Quantum free energy of a crystal with the three-sublattice triangular structure at T = 1/10

An infinite planar crystal has lattice vectors (1, 1) and (−1, 2) along two unit axes at 60°, with A of mass 1 at (0, 0), B of mass 2 at (1, 0) and C of mass 6 at (2, 0). Each pair along a unit vector n has energy ½κ(n·(u − u′))² in its in-plane displacements, with κ = 3 at distance 1 and κ = 2 at distance √3. With ħ and Boltzmann's constant 1, bound W, the excess of the quantum over the classical free energy per mode.

Bounds are rounded outwards (lower ones down, upper ones up), and the gaps between them come from the printed numbers.

W is the mean of g = T ln(sinh y/y), y = 5√x, over the eigenvalues x = ω² of D, the matrix of force constants with each row divided by the mass of its site. As a sum of T ln(1 + x/ν²) over Matsubara frequencies ν, g(x) has derivatives of alternating sign. Since (a − b)² ≤ 2a² + 2b² for each spring, x is at most twice the highest ω² of one atom with the rest clamped, so x ≤ 30.

Site A has three springs of 3 to mass 6, three springs of 3 to mass 2 and six springs of 2 to mass 1, so its own block of D has eigenvalues 15, 15 and it adds to tr D² 2×15² + 3×3/2 + 3×9/2 + 6×4 = 492.
Site B has three springs of 3 to mass 6, three springs of 3 to mass 1 and six springs of 2 to mass 2, so its own block of D has eigenvalues 15/2, 15/2 and it adds to tr D² 2×(15/2)² + 3×3/4 + 3×9/2 + 6×1 = 537/4.
Site C has three springs of 3 to mass 2, three springs of 3 to mass 1 and six springs of 2 to mass 6, so its own block of D has eigenvalues 5/2, 5/2 and it adds to tr D² 2×(5/2)² + 3×3/4 + 3×3/2 + 6×1/9 = 239/12.

For k = 0, 1, …, the moments mₖ = ⟨xᵏ⟩ begin 1, 25/3, 3877/36, 717277/432, 12022547/432, then about 489283. The means of (30 − x)xᵏ begin 65/3, 5123/36, 678443/432, 9495763/432, 895836445/2592. These means, and the rules and series below, use the unrounded moments.

A Gauss, Radau or Lobatto rule replaces the spectrum by a few weighted nodes with the same moments up to order K, fixing none, one or both ends of x's range as nodes. The others are the roots of a polynomial that is orthogonal under the weight which vanishes at those ends. The rule integrates a Hermite interpolant of g, whose remainder has one sign, so rules with a node at 0 give lower bounds and the others upper bounds.
K = 1: Lobatto gives (13/18) g(0) + (5/18) g(30), so W ≥ 0.649.
   Gauss gives g(25/3), so W ≤ 1.108.
K = 2: Radau gives 0.3552 g(0) + 0.6448 g(3877/300), so W ≥ 0.928.
   Radau gives 0.92466 g(5123/780) + 0.07534 g(30) ≈ 0.8849 + 0.1762, so W ≤ 1.062.
K = 3: Lobatto gives 0.2924 g(0) + 0.67996 g(11.036) + 0.027646 g(30) ≈ 0 + 0.8912 + 0.0646, so W ≥ 0.955.
   Gauss, from the roots of 16524x² − 329577x + 966932, gives 0.6281 g(3.574) + 0.3719 g(16.37) ≈ 0.409 + 0.615, so W ≤ 1.024.
K = 4: Radau, from the roots of x² − 23.7257x + 107.372, gives 0.1616 g(0) + 0.5588 g(6.087) + 0.27960 g(17.638) ≈ 0 + 0.5102 + 0.4826, so W ≥ 0.992.
   Radau, from the roots of x² − 18.3484x + 48.0280, gives 0.57868 g(3.1627) + 0.41423 g(15.186) + 0.0070911 g(30) ≈ 0.348 + 0.655 + 0.017, so W ≤ 1.020.

Gaps are relative to the last row's midpoint, W ≈ 1.01, and some odd K are skipped.
K | W ≥ | W ≤ | gap/W
5 | 0.997 | 1.015 | 1.8%
6 | 1.0059 | 1.0138 | 0.78%
7 | 1.0070 | 1.0124 | 0.53%
8 | 1.0094 | 1.0122 | 0.28%
10 | 1.0104 | 1.0116 | 0.12%
12 | 1.01083 | 1.01134 | 0.050%
14 | 1.01097 | 1.01122 | 0.025%
16 | 1.01105 | 1.01117 | 0.012%
18 | 1.011082 | 1.011141 | 0.0058%
These rules and 18 exact moments took 0.6 s. The Wigner–Kirkwood series begins with about 3.472 − 37.39 + 915.1 − 28759 ≈ −27878, with growing terms. At K = 8, knowing only x ≤ 60 gives W ≤ 1.0123, and having no ceiling W ≤ 1.0124, which multiply the gap by 1.0 and 1.1.

Doubling the mass of every A changes the moments to 1, 35/6, 409/9, 345131/864, 6433805/1728, …, and K = 18 then gives 0.837467 ≤ W′ ≤ 0.837476. The reduced isotopic partition-function ratio r per A has ln r = 6(W − W′)/T, so 10.4163 ≤ ln r ≤ 10.4205, where Bigeleisen and Mayer's first-order formula gives 62.5.